# Ruling out fractional charges with products of consecutive integers: 10 electrons in 8 orbitals of the molecule N=NOC=O with its N2–N1–H6 angle at 80°

The molecule CH₂N₂O₂ (SMILES N=NOC=O, with its heavy atoms numbered from the left), with its N2–N1–H6 angle set to 80°. Bond lengths in Å: N1–N2 1.17; N2–O3 1.48; N1–H6 1.03. We keep 10 electrons in 8 atom-centred combinations of RHF/6-31G orbitals, and freeze the other 28. They are 1 = sp(N1→H6), 2 = s(H6), 3 = sp(N2→O3), 4 = sp(O3→N2), 5 = sp(N2), 6 = p(N1), 7 = p(N2), 8 = sp(N1). Only h_pp and the Coulomb integrals (pp|qq) are kept, with the mean field of the other repulsion integrals included in h.

H = Σ h_pq E_pq + ½ Σ (pq|rs) (E_pq E_rs − δ_qr E_ps), where E_pq = a†_p↑ a_q↑ + a†_p↓ a_q↓. It is defined by these rounded integrals, in units of 5 millihartree, with h_pq = h_qp and (pq|rs) = (qp|rs) = (rs|pq). Any others are zero.
h11 = −985, h22 = −716, h33 = −996, h44 = −791, h55 = −948, h66 = −941, h77 = −951, h88 = −934
(11|11) = 181, (11|22) = 102, (11|33) = 75, (11|44) = 51, (11|55) = 65, (11|66) = 142, (11|77) = 74, (11|88) = 135, (22|22) = 169, (22|33) = 71, (22|44) = 63, (22|55) = 55, (22|66) = 82, (22|77) = 65, (22|88) = 72, (33|33) = 169, (33|44) = 98, (33|55) = 134, (33|66) = 73, (33|77) = 140, (33|88) = 65, (44|44) = 197, (44|55) = 75, (44|66) = 50, (44|77) = 78, (44|88) = 43, (55|55) = 164, (55|66) = 66, (55|77) = 135, (55|88) = 60, (66|66) = 146, (66|77) = 76, (66|88) = 133, (77|77) = 149, (77|88) = 66, (88|88) = 159

Proved bounds with decimals are rounded down, and the gaps between bounds come from the printed numbers. Means, estimates and other approximate numbers below are rounded one at a time, so a list of them can miss its exact total in the last digit, and one that shows as zero may just be small. The bounds and gains that are used to compare choices come from unrounded coefficients, so a proof with rounded ones can differ from them. Choices that are combined are tuned again together, so their gains do not simply add.

With no hopping, H depends only on the occupations n_p, which are 0, 1 or 2 and add up to 10:
H = Σ h_pp n_p + ½ Σ (pp|pp) n_p (n_p − 1) + Σ_{p<q} (pp|qq) n_p n_q.
Its lowest value E belongs to the best way of assigning whole electrons to the atoms' orbitals. Finding that is hard in general, and a lower bound that is to stay tight as a real molecule's bonds are pulled apart has to solve a problem of this type. The aim is to prove which assignment is best without listing them all.

## Letting the occupations be any real numbers

Eliminate n8 with the total, and complete the square in each of the others. The weights are all positive, and the constant that is left gives E ≥ −5291.92. All the squares vanish when every orbital has the same potential, as in electronegativity equalization, which happens at
n ≈ (1.32, 0.38, 1.13, 1.52, 2.08, 0.66, 0.61, 2.29).

## A good assignment

Rounding these so as to keep their total gives the occupations 10122112, with the energy −5255. Now try moving one electron at a time.
From 10122112, the best moves change the energy by 2 for 4 → 2, −1 for 6 → 1, 18 for 7 → 1 and 18 for 7 → 3. Take 6 → 1.
From 20122012, the best moves change the energy by 1 for 1 → 6, 16 for 3 → 7, 20 for 4 → 6 and 19 for 7 → 6. None of them lowers it, so E ≤ −5256.

## Using that they are integers

Any sum q of occupations, with signs, is an integer, so (q − k)(q − k − 1) ≥ 0 for every integer k. Products of any two of the n_p and 2 − n_p are nonnegative too. We may subtract positive multiples of these from H, so long as its quadratic part stays positive, and complete the squares again. A product can help only if it is negative where the bound is now reached. And if the proof is to be exact, the product must be zero for the best assignment.

So in each round we use the unrounded occupations to evaluate (q − k)(q − k − 1) for every short sum q, with the k that makes it lowest, and every product of two of the n_p and 2 − n_p. Each table below has up to ten of the negative ones, picked to favour those that are short, strongly negative, and zero for our assignment. Rounding their tuned multiples can make the quadratic part negative, so we try five choices of safety margin and number of decimals, and keep the first whose bound rounds up to the highest integer.

## Round 1

With sums of up to four occupations, there are 968 products to choose from.

| product | its value there | gain, if it alone is added (computed) |
| --- | --- | --- |
| (n1 − 1)(n1 − 2) | −0.22 | 1.9 |
| (n4 − 1)(n4 − 2) | −0.25 | 16.8 |
| (n8 − 2)(n8 − 3) | −0.20 | 1.6 |
| n2 (n2 − 1) | −0.24 | 8.0 |
| n5 (2 − n8) | −0.60 | 1.6 |
| n6 (n6 − 1) | −0.22 | 1.2 |
| n7 (n7 − 1) | −0.24 | 1.6 |
| n8 (2 − n8) | −0.66 | 1.6 |
| (n2 + n3 − 1)(n2 + n3 − 2) | −0.25 | 3.1 |
| (n2 + n5 − 2)(n2 + n5 − 3) | −0.25 | 3.2 |

Each of these is zero for 20122012.

Tuning all the multiples together, and leaving out those that add little, subtract
15.8(n1 − 1)(n1 − 2) + 61.2(n4 − 1)(n4 − 2) + 23 n2 (n2 − 1) + 4.8 n5 (2 − n8) + 6.6 n7 (n7 − 1)
Completing the squares exactly then gives E ≥ −5265.69.

## Round 2

With the best multiples the quadratic part becomes flat in some directions, so the bound is now reached on a whole line or plane, and what matters is a product's mean over a distribution there. The distribution that the products so far can't rule out has means and variances of about
(1.65, 0.05, 0.77, 1.95, 1.94, 0.67, 0.97, 2.00) and (0.23, 0.05, 0.03, 0.04, 0.00, 0.12, 0.03, 0.00).

| product | its mean there | gain, if it alone is added (computed) |
| --- | --- | --- |
| n3 (n3 − 1) | −0.14 | 0.2 |
| n6 (n6 − 1) | −0.10 | 0.1 |
| (n1 + n6 − 2)(n1 + n6 − 3) | −0.20 | 1.2 |
| (n2 − n3 + 1)(n2 − n3) | −0.20 | 0.9 |
| (n2 − n6 + 1)(n2 − n6) | −0.22 | 0.6 |
| (n3 + n4 − 2)(n3 + n4 − 3) | −0.20 | 1.0 |
| (n3 + n7 − 1)(n3 + n7 − 2) | −0.19 | 1.0 |
| (n4 + n6 − 2)(n4 + n6 − 3) | −0.22 | 0.5 |
| (n6 + n7 − 1)(n6 + n7 − 2) | −0.20 | 0.3 |
| (n1 + n2 + n3 − 2)(n1 + n2 + n3 − 3) | −0.24 | 0.8 |

Each of these is zero for 20122012.

Tuning all the multiples together, and leaving out those that add little, subtract in all
12.6(n1 − 1)(n1 − 2) + 62.6(n4 − 1)(n4 − 2) + 24.9 n2 (n2 − 1) + 6.3 n5 (2 − n8) + 5.1 n7 (n7 − 1) + 6.8(n1 + n6 − 2)(n1 + n6 − 3) + 3.7(n3 + n4 − 2)(n3 + n4 − 3) + 5.4(n3 + n7 − 1)(n3 + n7 − 2) + 4.2(n1 + n2 + n3 − 2)(n1 + n2 + n3 − 3)
Completing the squares exactly then gives E ≥ −5262.58.

## Round 3

With the best multiples the quadratic part becomes flat in some directions, so the bound is now reached on a whole line or plane, and what matters is a product's mean over a distribution there. The distribution that the products so far can't rule out has means and variances of about
(1.61, 0.07, 1.03, 1.90, 1.87, 0.64, 0.86, 2.02) and (0.24, 0.07, 0.05, 0.09, 0.02, 0.00, 0.12, 0.07).

| product | its mean there | gain, if it alone is added (computed) |
| --- | --- | --- |
| (n5 − 1)(n5 − 2) | −0.09 | 0.1 |
| n6 (n6 − 1) | −0.23 | 0.5 |
| (n1 + n7 − 2)(n1 + n7 − 3) | −0.22 | 0.2 |
| (n1 + n8 − 3)(n1 + n8 − 4) | −0.19 | 0.7 |
| (n2 − n6 + 1)(n2 − n6) | −0.19 | 0.4 |
| (n3 + n6 − 1)(n3 + n6 − 2) | −0.19 | 0.1 |
| (n4 + n6 − 2)(n4 + n6 − 3) | −0.16 | 0.2 |
| (n5 + n6 − 2)(n5 + n6 − 3) | −0.24 | 0.4 |
| (n6 − n8 + 2)(n6 − n8 + 1) | −0.19 | 0.3 |
| (n1 + n2 + n7 − 2)(n1 + n2 + n7 − 3) | −0.24 | 0.5 |

Each of these is zero for 20122012.

Tuning all the multiples together, and leaving out those that add little, subtract in all
10.8(n1 − 1)(n1 − 2) + 62(n4 − 1)(n4 − 2) + 25.7 n2 (n2 − 1) + 7.5 n5 (2 − n8) + 4.6 n7 (n7 − 1) + 8.7(n1 + n6 − 2)(n1 + n6 − 3) + 4.7(n3 + n7 − 1)(n3 + n7 − 2) + 4.2(n1 + n2 + n3 − 2)(n1 + n2 + n3 − 3) + 4.1(n1 + n8 − 3)(n1 + n8 − 4)
Completing the squares exactly then gives E ≥ −5262.11.

## Round 4

With the best multiples the quadratic part becomes flat in some directions, so the bound is now reached on a whole line or plane, and what matters is a product's mean over a distribution there. The distribution that the products so far can't rule out has means and variances of about
(1.59, 0.07, 0.87, 1.91, 1.90, 0.66, 0.98, 2.02) and (0.24, 0.07, 0.05, 0.08, 0.02, 0.22, 0.02, 0.08).

| product | its mean there | gain, if it alone is added (computed) |
| --- | --- | --- |
| (n5 − 1)(n5 − 2) | −0.07 | 0.1 |
| n3 (n3 − 1) | −0.06 | 0.1 |
| (n3 + n4 − 2)(n3 + n4 − 3) | −0.15 | 0.4 |
| (n3 + n5 − 2)(n3 + n5 − 3) | −0.17 | 0.1 |
| (n3 + n6 − 1)(n3 + n6 − 2) | −0.15 | 0.1 |
| (n1 + n2 + n6 − 2)(n1 + n2 + n6 − 3) | −0.18 | 0.5 |
| (n1 + n6 + n8 − 4)(n1 + n6 + n8 − 5) | −0.17 | 1.3 |
| (n1 + n6 − n4)(n1 + n6 − n4 − 1) | −0.20 | 0.2 |
| (n3 + n4 + n7 − 3)(n3 + n4 + n7 − 4) | −0.17 | 0.5 |
| (n1 + n2 + n6 − n5)(n1 + n2 + n6 − n5 − 1) | −0.24 | 0.8 |

Each of these is zero for 20122012.

Tuning all the multiples together, and leaving out those that add little, subtract in all
12(n1 − 1)(n1 − 2) + 57(n4 − 1)(n4 − 2) + 28 n2 (n2 − 1) + 6 n5 (2 − n8) + 5 n7 (n7 − 1) + 3(n3 + n7 − 1)(n3 + n7 − 2) + 4(n1 + n2 + n3 − 2)(n1 + n2 + n3 − 3) + 5(n3 + n4 − 2)(n3 + n4 − 3) + 22(n1 + n6 + n8 − 4)(n1 + n6 + n8 − 5) + 4(n3 + n4 + n7 − 3)(n3 + n4 + n7 − 4) + 7(n1 + n2 + n6 − n5)(n1 + n2 + n6 − n5 − 1)
Completing the squares exactly then gives E ≥ −5258.68.

Before leaving any out or rounding, this round's tuning reached about −5257.84 (computed, not proved). We allow at most four rounds, so we stop here.

## Result

Every assignment has an integer energy, so the bound can be rounded up. That proves that −5258 ≤ E ≤ −5256 for this Hamiltonian, which leaves open whether 20122012 is the best assignment.

# The same method for 10 electrons in 8 orbitals of the molecule N=NOC=O with its N2–N1–H6 angle at 100°

The molecule CH₂N₂O₂ (SMILES N=NOC=O, with its heavy atoms numbered from the left), with its N2–N1–H6 angle set to 100°. Bond lengths in Å: N1–N2 1.17; N2–O3 1.48; N1–H6 1.03. We keep 10 electrons in 8 atom-centred combinations of RHF/6-31G orbitals, and freeze the other 28. They are 1 = sp(N1→H6), 2 = s(H6), 3 = sp(N2→O3), 4 = sp(O3→N2), 5 = sp(N2), 6 = p(N1), 7 = p(N2), 8 = sp(N1). Only h_pp and the Coulomb integrals (pp|qq) are kept, with the mean field of the other repulsion integrals included in h.

H = Σ h_pq E_pq + ½ Σ (pq|rs) (E_pq E_rs − δ_qr E_ps), where E_pq = a†_p↑ a_q↑ + a†_p↓ a_q↓. It is defined by these rounded integrals, in units of 5 millihartree, with h_pq = h_qp and (pq|rs) = (qp|rs) = (rs|pq). Any others are zero.
h11 = −992, h22 = −672, h33 = −985, h44 = −768, h55 = −942, h66 = −941, h77 = −943, h88 = −929
(11|11) = 188, (11|22) = 105, (11|33) = 74, (11|44) = 51, (11|55) = 64, (11|66) = 143, (11|77) = 73, (11|88) = 133, (22|22) = 165, (22|33) = 59, (22|44) = 52, (22|55) = 48, (22|66) = 81, (22|77) = 56, (22|88) = 72, (33|33) = 171, (33|44) = 98, (33|55) = 135, (33|66) = 74, (33|77) = 140, (33|88) = 66, (44|44) = 195, (44|55) = 74, (44|66) = 50, (44|77) = 78, (44|88) = 43, (55|55) = 164, (55|66) = 66, (55|77) = 135, (55|88) = 61, (66|66) = 145, (66|77) = 76, (66|88) = 132, (77|77) = 149, (77|88) = 67, (88|88) = 161

With no hopping, H depends only on the occupations n_p, which are 0, 1 or 2 and add up to 10:
H = Σ h_pp n_p + ½ Σ (pp|pp) n_p (n_p − 1) + Σ_{p<q} (pp|qq) n_p n_q.
Its lowest value E belongs to the best way of assigning whole electrons to the atoms' orbitals.

## Letting the occupations be any real numbers

Eliminate n8 with the total, and complete the square in each of the others. The weights are all positive, and the constant that is left gives E ≥ −5227.44. All the squares vanish when every orbital has the same potential, as in electronegativity equalization, which happens at
n ≈ (1.49, 0.40, 0.98, 1.47, 2.18, 0.76, 0.66, 2.05).

## A good assignment

Rounding these so as to keep their total gives the occupations 20112112, with the energy −5184. Now try moving one electron at a time.
From 20112112, the best moves change the energy by −10 for 1 → 2, 7 for 1 → 4, 4 for 6 → 2 and −2 for 6 → 4. Take 1 → 2.
From 11112112, the best moves change the energy by 10 for 2 → 1, 17 for 2 → 4, 14 for 6 → 1 and 9 for 7 → 3. None of them lowers it, so E ≤ −5194.

## Round 1

With sums of up to four occupations, there are 968 products to choose from.

| product | its value there | gain, if it alone is added (computed) |
| --- | --- | --- |
| (n1 − 1)(n1 − 2) | −0.25 | 5.1 |
| (n4 − 1)(n4 − 2) | −0.25 | 16.6 |
| (n5 − 2)(n5 − 3) | −0.15 | 0.6 |
| n2 (n2 − 1) | −0.24 | 9.1 |
| n6 (n6 − 1) | −0.18 | 0.6 |
| n7 (n7 − 1) | −0.22 | 1.3 |
| (n1 + n3 − 2)(n1 + n3 − 3) | −0.25 | 2.2 |
| (n1 + n8 − 3)(n1 + n8 − 4) | −0.25 | 2.3 |
| (n3 + n4 − 2)(n3 + n4 − 3) | −0.25 | 3.7 |
| (n4 + n8 − 3)(n4 + n8 − 4) | −0.25 | 3.7 |

Each of these is zero for 11112112.

Tuning all the multiples together, and leaving out those that add little, subtract
8.5(n1 − 1)(n1 − 2) + 67.9(n4 − 1)(n4 − 2) + 4.1(n5 − 2)(n5 − 3) + 27.7 n2 (n2 − 1) + 4.7 n7 (n7 − 1) + 5.1(n1 + n3 − 2)(n1 + n3 − 3) + 5.5(n3 + n4 − 2)(n3 + n4 − 3)
Completing the squares exactly then gives E ≥ −5198.50.

## Round 2

With the best multiples the quadratic part becomes flat in some directions, so the bound is now reached on a whole line or plane, and what matters is a product's mean over a distribution there. The distribution that the products so far can't rule out has means and variances of about
(1.71, 0.18, 0.86, 1.60, 2.00, 0.63, 0.96, 2.06) and (0.21, 0.15, 0.01, 0.24, 0.00, 0.09, 0.04, 0.00).

| product | its mean there | gain, if it alone is added (computed) |
| --- | --- | --- |
| n3 (n3 − 1) | −0.11 | 0.1 |
| n6 (n6 − 1) | −0.15 | 0.2 |
| (n1 + n6 − 2)(n1 + n6 − 3) | −0.20 | 0.8 |
| (n1 + n7 − 2)(n1 + n7 − 3) | −0.15 | 0.3 |
| (n2 + n4 − 1)(n2 + n4 − 2) | −0.16 | 0.7 |
| (n2 − n6 + 1)(n2 − n6) | −0.24 | 0.8 |
| (n3 + n6 − 1)(n3 + n6 − 2) | −0.17 | 0.3 |
| (n5 − n6 − 1)(n5 − n6 − 2) | −0.17 | 0.3 |
| (n6 − n7 + 1)(n6 − n7) | −0.21 | 0.3 |
| (n6 − n8 + 2)(n6 − n8 + 1) | −0.18 | 0.2 |

Each of these is zero for 11112112.

Tuning all the multiples together, and leaving out those that add little, subtract in all
9.2(n1 − 1)(n1 − 2) + 60(n4 − 1)(n4 − 2) + 37 n2 (n2 − 1) + 6.1 n7 (n7 − 1) + 8.8(n3 + n4 − 2)(n3 + n4 − 3) + 3.3 n3 (n3 − 1) + 2.9 n6 (n6 − 1) + 6(n1 + n6 − 2)(n1 + n6 − 3) + 8.1(n2 + n4 − 1)(n2 + n4 − 2) + 2.5(n5 − n6 − 1)(n5 − n6 − 2)
Completing the squares exactly then gives E ≥ −5194.97.

## Result

Every assignment has an integer energy, so the bound can be rounded up. That proves that E = −5194 exactly for this Hamiltonian, and that no assignment is better than 11112112. Letting the occupations be any real numbers made the first bound too low by about 167 millihartree.

# The same method for 10 electrons in 8 orbitals of the molecule N=NOC=O with its N2–N1–H6 angle at 180°

The molecule CH₂N₂O₂ (SMILES N=NOC=O, with its heavy atoms numbered from the left), with its N2–N1–H6 angle set to 180°. It lies in the xy plane. Bond lengths in Å: N1–N2 1.17; N2–O3 1.48; N1–H6 1.03. We keep 10 electrons in 8 atom-centred combinations of RHF/6-31G orbitals, and freeze the other 28. They are 1 = sp(N1→H6), 2 = s(H6), 3 = sp(N2→O3), 4 = sp(O3→N2), 5 = sp(N2), 6 = pz(N1), 7 = pz(N2), 8 = p(N1). Only h_pp and the Coulomb integrals (pp|qq) are kept, with the mean field of the other repulsion integrals included in h.

H = Σ h_pq E_pq + ½ Σ (pq|rs) (E_pq E_rs − δ_qr E_ps), where E_pq = a†_p↑ a_q↑ + a†_p↓ a_q↓. It is defined by these rounded integrals, in units of 5 millihartree, with h_pq = h_qp and (pq|rs) = (qp|rs) = (rs|pq). Any others are zero.
h11 = −1007, h22 = −627, h33 = −977, h44 = −760, h55 = −944, h66 = −936, h77 = −938, h88 = −928
(11|11) = 190, (11|22) = 105, (11|33) = 66, (11|44) = 45, (11|55) = 59, (11|66) = 144, (11|77) = 66, (11|88) = 144, (22|22) = 159, (22|33) = 44, (22|44) = 34, (22|55) = 41, (22|66) = 81, (22|77) = 44, (22|88) = 81, (33|33) = 169, (33|44) = 97, (33|55) = 136, (33|66) = 74, (33|77) = 140, (33|88) = 74, (44|44) = 196, (44|55) = 75, (44|66) = 50, (44|77) = 78, (44|88) = 49, (55|55) = 164, (55|66) = 66, (55|77) = 136, (55|88) = 66, (66|66) = 144, (66|77) = 75, (66|88) = 129, (77|77) = 150, (77|88) = 73, (88|88) = 143

With no hopping, H depends only on the occupations n_p, which are 0, 1 or 2 and add up to 10:
H = Σ h_pp n_p + ½ Σ (pp|pp) n_p (n_p − 1) + Σ_{p<q} (pp|qq) n_p n_q.
Its lowest value E belongs to the best way of assigning whole electrons to the atoms' orbitals.

## Letting the occupations be any real numbers

Eliminate n8 with the total, and complete the square in each of the others. The weights are all positive, and the constant that is left gives E ≥ −5217.29. All the squares vanish when every orbital has the same potential, as in electronegativity equalization, which happens at
n ≈ (2.46, 0.33, 0.96, 1.49, 2.29, 1.03, 0.73, 0.71).

## A good assignment

Rounding these so as to keep their total gives the occupations 20122111, with the energy −5174. Now try moving one electron at a time.
From 20122111, the best moves change the energy by 11 for 3 → 7, −1 for 4 → 2, 6 for 4 → 6 and 10 for 4 → 8. Take 4 → 2.
From 21112111, the best moves change the energy by 1 for 2 → 4, 7 for 2 → 6, 9 for 7 → 3 and 10 for 8 → 6. None of them lowers it, so E ≤ −5175.

## Round 1

With sums of up to four occupations, there are 968 products to choose from.

| product | its value there | gain, if it alone is added (computed) |
| --- | --- | --- |
| (n1 − 2)(n1 − 3) | −0.25 | 3.5 |
| (n4 − 1)(n4 − 2) | −0.25 | 18.5 |
| (n5 − 2)(n5 − 3) | −0.20 | 1.6 |
| n1 (2 − n1) | −1.13 | 3.5 |
| n2 (n2 − 1) | −0.22 | 6.3 |
| n5 (2 − n1) | −1.05 | 3.5 |
| n7 (n7 − 1) | −0.20 | 0.8 |
| n8 (n8 − 1) | −0.21 | 0.9 |
| (n1 + n6 − 3)(n1 + n6 − 4) | −0.25 | 2.6 |
| (n4 + n6 − 2)(n4 + n6 − 3) | −0.25 | 2.3 |

Each of these is zero for 21112111.

Tuning all the multiples together, and leaving out those that add little, subtract
70(n4 − 1)(n4 − 2) + 11.7(n5 − 2)(n5 − 3) + 9.5 n1 (2 − n1) + 43.8 n2 (n2 − 1) + 6.9(n1 + n6 − 3)(n1 + n6 − 4)
Completing the squares exactly then gives E ≥ −5183.87.

## Round 2

With the best multiples the quadratic part becomes flat in some directions, so the bound is now reached on a whole line or plane, and what matters is a product's mean over a distribution there. The distribution that the products so far can't rule out has means and variances of about
(1.99, 0.14, 0.85, 1.75, 2.00, 1.09, 0.94, 1.23) and (0.03, 0.12, 0.08, 0.19, 0.00, 0.01, 0.00, 0.01).

| product | its mean there | gain, if it alone is added (computed) |
| --- | --- | --- |
| (n8 − 1)(n8 − 2) | −0.17 | 0.3 |
| (n1 + n8 − 3)(n1 + n8 − 4) | −0.17 | 0.4 |
| (n2 − n3 + 1)(n2 − n3) | −0.20 | 0.8 |
| (n3 + n4 − 2)(n3 + n4 − 3) | −0.22 | 1.7 |
| (n3 − n8 + 1)(n3 − n8) | −0.21 | 0.3 |
| (n5 + n8 − 3)(n5 + n8 − 4) | −0.18 | 0.3 |
| (n6 + n8 − 2)(n6 + n8 − 3) | −0.22 | 2.3 |
| (n7 − n8 + 1)(n7 − n8) | −0.20 | 0.3 |
| (n3 + n4 + n7 − 3)(n3 + n4 + n7 − 4) | −0.23 | 0.9 |
| (n3 + n4 − n6 − 1)(n3 + n4 − n6 − 2) | −0.25 | 0.9 |

Each of these is zero for 21112111.

Tuning all the multiples together, and leaving out those that add little, subtract in all
64.8(n4 − 1)(n4 − 2) + 10.4(n5 − 2)(n5 − 3) + 13.5 n1 (2 − n1) + 47 n2 (n2 − 1) + 3.2(n1 + n6 − 3)(n1 + n6 − 4) + 11.3(n3 + n4 − 2)(n3 + n4 − 3) + 13.2(n6 + n8 − 2)(n6 + n8 − 3)
Completing the squares exactly then gives E ≥ −5179.68.

## Round 3

With the best multiples the quadratic part becomes flat in some directions, so the bound is now reached on a whole line or plane, and what matters is a product's mean over a distribution there. The distribution that the products so far can't rule out has means and variances of about
(1.99, 0.49, 1.05, 1.50, 2.01, 1.06, 0.92, 0.97) and (0.01, 0.25, 0.00, 0.25, 0.01, 0.02, 0.04, 0.00).

| product | its mean there | gain, if it alone is added (computed) |
| --- | --- | --- |
| (n2 + n6 − 1)(n2 + n6 − 2) | −0.11 | 0.1 |
| (n2 − n7 + 1)(n2 − n7) | −0.15 | 0.3 |
| (n4 + n7 − 2)(n4 + n7 − 3) | −0.15 | 0.3 |
| (n1 + n2 + n6 − 3)(n1 + n2 + n6 − 4) | −0.17 | 0.5 |
| (n1 + n2 − n7 − 1)(n1 + n2 − n7 − 2) | −0.20 | 0.4 |
| (n1 − n4 − n7 + 1)(n1 − n4 − n7) | −0.20 | 0.5 |
| (n2 + n6 − n7)(n2 + n6 − n7 − 1) | −0.20 | 0.3 |
| (n2 + n8 − n7)(n2 + n8 − n7 − 1) | −0.17 | 0.2 |
| (n4 + n5 + n7 − 4)(n4 + n5 + n7 − 5) | −0.19 | 0.6 |
| (n4 + n7 − n6 − 1)(n4 + n7 − n6 − 2) | −0.20 | 0.2 |

Each of these is zero for 21112111.

Tuning all the multiples together, and leaving out those that add little, subtract in all
62(n4 − 1)(n4 − 2) + 10(n5 − 2)(n5 − 3) + 13 n1 (2 − n1) + 45 n2 (n2 − 1) + 4(n1 + n6 − 3)(n1 + n6 − 4) + 13(n3 + n4 − 2)(n3 + n4 − 3) + 13(n6 + n8 − 2)(n6 + n8 − 3) + 4(n1 + n2 + n6 − 3)(n1 + n2 + n6 − 4) + 3(n4 + n5 + n7 − 4)(n4 + n5 + n7 − 5)
Completing the squares exactly then gives E ≥ −5178.93.

## Round 4

With the best multiples the quadratic part becomes flat in some directions, so the bound is now reached on a whole line or plane, and what matters is a product's mean over a distribution there. The distribution that the products so far can't rule out has means and variances of about
(2.00, 0.50, 1.16, 1.48, 2.02, 1.01, 0.82, 1.02) and (0.01, 0.25, 0.08, 0.25, 0.02, 0.01, 0.03, 0.06).

| product | its mean there | gain, if it alone is added (computed) |
| --- | --- | --- |
| n7 (n7 − 1) | −0.12 | 0.0 |
| (n1 + n7 − 2)(n1 + n7 − 3) | −0.14 | 0.1 |
| (n2 + n8 − 1)(n2 + n8 − 2) | −0.17 | 0.3 |
| (n4 − n8)(n4 − n8 − 1) | −0.15 | 0.1 |
| (n5 − n7 − 1)(n5 − n7 − 2) | −0.16 | 0.1 |
| (n6 − n7)(n6 − n7 − 1) | −0.14 | 0.1 |
| (n1 + n2 + n8 − 3)(n1 + n2 + n8 − 4) | −0.21 | 0.7 |
| (n1 + n8 − n4 − 1)(n1 + n8 − n4 − 2) | −0.21 | 0.5 |
| (n2 + n8 − n6)(n2 + n8 − n6 − 1) | −0.21 | 0.1 |
| (n4 + n6 − n8 − 1)(n4 + n6 − n8 − 2) | −0.20 | 0.1 |

Each of these is zero for 21112111.

Tuning all the multiples together, and leaving out those that add little, subtract in all
61.5(n4 − 1)(n4 − 2) + 9.4(n5 − 2)(n5 − 3) + 12.4 n1 (2 − n1) + 43.9 n2 (n2 − 1) + 4.4(n1 + n6 − 3)(n1 + n6 − 4) + 12.9(n3 + n4 − 2)(n3 + n4 − 3) + 11.9(n6 + n8 − 2)(n6 + n8 − 3) + 5.2(n1 + n2 + n6 − 3)(n1 + n2 + n6 − 4) + 3.5(n4 + n5 + n7 − 4)(n4 + n5 + n7 − 5) + 3.8(n1 + n2 + n8 − 3)(n1 + n2 + n8 − 4)
Completing the squares exactly then gives E ≥ −5177.83.

Before leaving any out or rounding, this round's tuning reached about −5177.66 (computed, not proved). We allow at most four rounds, so we stop here.

## Result

Every assignment has an integer energy, so the bound can be rounded up. That proves that −5177 ≤ E ≤ −5175 for this Hamiltonian, which leaves open whether 21112111 is the best assignment.